Gap of an XYZ ferromagnet at its factorizing field on the Lieb lattice

Spins ½ sit on the Lieb lattice (each corner site has 4 neighbours; each edge site has 2 neighbours). H sums a term h over the bonds: P + (3/2)Q, where P projects on 3|↑↑⟩ − 4|↓↓⟩ and Q on the singlet. Bound the least nonzero level Δ in the limit of large tori.

All bounds are rounded outwards (lower ones down, upper ones up). The percentage width comes from the printed bounds.

In Pauli matrices, h = 5/8 − (123/200)XX′ − (27/200)YY′ − (1/8)ZZ′ − (7/100)(Z + Z′). The two uniform products of |↑⟩ ± (√3/2)|↓⟩ have zero energy, and overlap by 1/7 per site.

Upper bounds. Call one ground state's spin 0 and the orthogonal spin 1. Then h gives 01 the energy 123/100 and 11 the energy 1/25, with amplitude −27/100 for 01 ↔ 10 and −2√3/25 for 01 ↔ 11. Waves of a few flips become orthogonal to both ground states on large tori. One flip spread evenly over all sites costs 8/3 × 24/25 = 64/25. The normalized uniform waves of one flip on corner sites, one flip on edge sites and two on bonds have the matrix [[123/25,−27√2/50,−4√3/25], [−27√2/50,123/50,−2√6/25], [−4√3/25,−2√6/25,124/25]], whose lowest level gives Δ ≤ 2.22. The best one-flip Bloch wave found gives Δ ≤ 2.25. Bloch waves of all configurations within 1 move of one flip (7 per cell, 0.04 s) give 2.22, and 99.1% of the best one's weight is on single flips. Allowing up to 5 moves gains nothing in the first 3 digits.

Lower bounds come from H² ≥ γH. In H², products of disjoint bonds are ≥ 0, and adjacent ones obey {h,h′} ≥ −c(h + h′), with c set by the worse parity sector of three spins:
on ↓↑↑, ↑↓↑, ↑↑↓, ↓↓↓: h + h′ = [[111,−75,0,−48], [−75,150,−75,0], [0,−75,111,−48], [−48,0,−48,128]]/100, {h,h′} = [[5400,−8325,7929,−6672], [−8325,11250,−8325,7200], [7929,−8325,5400,−6672], [−6672,7200,−6672,8192]]/10000, c = 0.2278 ≤ 0.228
Also h ≤ h² ≤ (3/2)h. So each bond is left with γ = 1 − 4 × 0.228, and Δ ≥ 0.088.

Knabe's argument squares the star of bonds at each site, which counts each adjacent pair once and each h² twice. The star of 4 at corner sites has gap ≥ 1.124 (a root of 10000x⁴ − 122200x³ + 509937x² − 836658x + 453816) and the star of 2 at edge sites has gap ≥ 0.981 (a root of 100x² − 361x + 258). Then each bond is left with γ = 1.124 + 0.981 − 3/2, and Δ ≥ 0.605.
The octagons of bonds have gap ≥ 1.726. Square each instead, with weight 1/2 so that no product is overcounted, correct the count of h², and pay c for the adjacent pairs left over. Then each bond is left with γ = 1 × 1.726 − 2 × 0.228, and Δ ≥ 1.27.

A semidefinite program instead splits H² − γH, sharing out its nearby products and each P and Q among clusters so that every cluster's operator is ≥ 0:
clusters added | shapes so far | unknown weights | Δ ≥ | seconds
three connected sites | 2 | 4 | 0.426 | 0.02
a site with its neighbours and all their mutual bonds | 3 | 7 | 0.962 | 0.05
loops of 8 sites | 4 | 15 | 1.88 | 0.7
all connected sets of 4 | 6 | 27 | 1.88 | 0.8
all connected sets of 5 | 11 | 69 | 2.10 | 0.7
Without the products of disjoint bonds, the last row would give 0.968.

So 2.10 ≤ Δ ≤ 2.22, a width of 5.4% of the upper bound.